Weighted clusters for a compass-type model on the line graph of the sodalite net, K = (−1, −1)

Spins 1/2 with Pauli matrices σ = (X, Y, Z) sit on the infinite line graph of the sodalite net (a site on each of its bonds, with two sites joined if those bonds meet). Its 3D cell has twelve sites (A1 to A12), and A4(1,0,0) is A4 shifted by (1,0,0) cells. Each cell's 36 bonds form two symmetry classes:
class 1, K₁ = −1: x-bonds A1–A2, A1–A3, A1–A4(1,0,0), A1–A5(0,0,−1), A2–A5, A2–A8, A2–A10, A3–A4, A3–A9, A3–A10, A4–A6, A4–A12, A5–A11, A5–A12(1,0,1), A6–A7, A6–A9, A6–A12(0,−1,0), A7–A8(−1,0,0), A7–A9(0,0,1), A7–A11, A8–A10(0,−1,0), A8–A11, A9–A10(−1,−1,−1), A11–A12(0,−1,0) (making a connected net)
class 2, K₂ = −1: y-bonds A1–A10, A1–A12(1,0,0), A2–A3, A2–A11, A3–A6, A4–A5(−1,0,−1), A4–A9, A5–A8, A6–A11, A7–A10(−1,−1,0), A7–A12(0,−1,0), A8–A9(1,0,1) (making squares)
H = Σ K σᵞᵢσᵞⱼ counts each bond once. Here γ is the bond's own axis. Bound the ground-state energy per site, e.

Bounds are rounded outwards (lower ones down, upper ones up), and a tiny safety margin can shift even round values. Gaps and percentages come from the printed numbers.

Let k₁, k₂ be the means of ⟨σᵞσᵞ⟩ over each class. Then e = −2k₁ − k₂. A site's half of its bonds splits by axis into anticommuting sums, with norms (2, 1) at A1. Their squares add, so e ≥ −√(2² + 1²) ≥ −2.2361.

Any state bounds e from above. These repeat a unit along the given cell vectors, perhaps with commuting or disjoint gates on top, so that interval arithmetic can evaluate them on the infinite lattice.
optimized unit | repeated by | e ≤
twelve unentangled spins | (1,0,0) (0,1,0) (0,0,1) | −2 + 10⁻⁶
twelve spins with 36 commuting gates exp(−iθSᶻSᶻ), one a bond, in local axes | (1,0,0) (0,1,0) (0,0,1) | −2.0620
two 12-site clusters | (1,1,2) (1,0,0) (0,1,0) | −2.0424
two 12-site clusters joined by four 4-site gates | (1,1,2) (1,0,0) (0,1,0) | −2.0633

For Anderson's cluster bound, spread one cell's total couplings, −24 for k₁ and −12 for k₂, over the matching terms in a cluster, to make an operator W. Averaged over its symmetry copies, ⟨W⟩ = 12e in the ground state, so e ≥ λ/12 for its lowest eigenvalue λ. The weights can be tuned, and other terms added with weights that cancel over equivalent places, since neither changes that average. These are six of 50 clusters tried with tuned weights, each the best trade-off of bound and simplicity in its size range, except III, picked as a weaker contrast:
I, a triangle with two of its ten neighbours: A1, A3, A10, A12(1,0,0), A7(1,1,0)
II, A1 with its six neighbours: A1, A10, A12(1,0,0), A2, A3, A4(1,0,0), A5(0,0,−1)
III, a class-2 bond with six of its eight neighbours: A1, A10, A12(1,0,0), A7(1,1,0), A4(1,0,0), A5(0,0,−1), A8(0,1,0), A9(1,1,1)
IV, a tetrahedron with five of its twelve neighbours: A1, A2, A3, A10, A6, A4, A9, A12(1,0,0), A7(1,1,0)
V, A1 with its six neighbours and four further sites: A1, A10, A12(1,0,0), A2, A3, A4(1,0,0), A5(0,0,−1), A6, A11, A8(0,0,−1), A9(1,0,0)
VI, A1 with its six neighbours and seven further sites: A1, A10, A12(1,0,0), A7(1,1,0), A2, A3, A4(1,0,0), A5(0,0,−1), A6, A11, A8(0,0,−1), A9(1,0,0), A12(0,−1,0), A10(0,−1,−1)

The table has certified lower bounds on e, with the number of free weights in brackets. The gap is from a row's best bound to the best trial state's energy, relative to that energy's magnitude, 2.0633.
cluster | sites | bonds by class | equal weights | tuned weights | added pair terms | added four-site terms | gap | seconds
I | 5 | 2+4 | −2.3430 | −2.1358 (2) | −2.1358 (6) | −2.1358 (12) | 3.5% | 0.1
II | 7 | 8+4 | −2.1094 | −2.0958 (2) | −2.0740 (6) | −2.0727 (12) | 0.46% | 0.4
III | 8 | 8+6 | −2.1458 | −2.1358 (2) | −2.0693 (6) | −2.0689 (12) | 0.27% | 1
IV | 9 | 8+7 | −2.2301 | −2.0746 (8) | −2.0657 (36) | not run | 0.12% | 2
V | 11 | 8+10 | −2.2651 | −2.0688 (4) | −2.0654 (21) | not run | 0.10% | 3
VI | 14 | 12+12 | −2.0932 | −2.0670 (6) | −2.0653 (39) | not run | 0.097% | 59
On VI, tuned weights close 88% of the gap from −2.0932 and added pair terms 5.7%.

Number the sites of V from 1 to 11. Each row's terms share its weight evenly.
for | terms | equal weight | mean in a ground state of that W | tuned weight
k₁ | 1–4, 1–5, 1–6, 1–7 | −12 | 0.962 | −21.05
k₁ | 2–4, 2–5, 3–6, 3–7 | −12 | 0.965 | −2.95
k₂ | 1–2, 1–3 | −2.4 | 0.072 | −5.67
k₂ | 4–5, 6–7 | −2.4 | 0.145 | −3.16
k₂ | 4–9, 5–8, 6–11, 7–10 | −4.8 | 0.237 | −3.23
k₂ | 8–9, 10–11 | −2.4 | 1.000 | 0.06
Equal weights let k₂ be 0.072 on 1–2 but 1.000 on the equivalent 8–9. Tuning gives these two terms the weights −2.8 and 0.030, and both means become 0.148 in a mixture of the tuned W's lowest states. With these rounded weights, interval Cholesky factorization proves W ≥ −24.8272, so e ≥ −2.0690. The table's −2.0688 comes from a separate certificate, with the weights tuned to seven decimals.

That optimum still tells apart operators that the lattice makes equivalent. Added terms equalize the set below, the best of up to four tried, using one of the 17 further free weights.
added terms | mean beforehand | weight
X₂X₃ | 0.977 | 2.7
X₄X₈, X₅X₉, X₆X₁₀, X₇X₁₁ | 0.000 | −2.7
The six earlier weights are now −18, −6, −4.6, −3.4, −3.7, −0.3. With this rounding, W ≥ −24.7933, so e ≥ −2.0662, a gain of 0.0028. The table's −2.0654 comes from a separate certificate, with all 21 free weights tuned to seven decimals.

The best lower bound is the table's entry for VI with added pair terms, whose certificate isn't printed. So −2.0653 ≤ e ≤ −2.0633. Diagonalizing 12 sites with periods (1,0,0) (0,1,0) (0,0,1) gives an uncertified −2.0650.

Retuning cluster V, without added terms, at other values of K₂ gives these bounds, beside its uncertified means:
K₂ | e ≥ | k₁ | k₂
−1.75 | −2.2524 | 0.79 | 0.38
−1.5 | −2.1710 | 0.88 | 0.27
−1.25 | −2.1121 | 0.93 | 0.20
−0.75 | −2.0375 | 0.98 | 0.10
−0.5 | −2.0163 | 0.99 | 0.07
0 | −2.0001 | 1.00 | 0.00
Used as a trial state at another K₂, the original ground state has energy e + (k₂)(K₂ + 1), which can't be below that row's bound. Since e ≤ −2.0633, K₂ = −0.75 gives k₂ ≥ (−2.0375 + 2.0633)/0.25 ≥ 0.103 and K₂ = −1.25 gives k₂ ≤ (−2.1121 + 2.0633)/(−0.25) ≤ 0.196.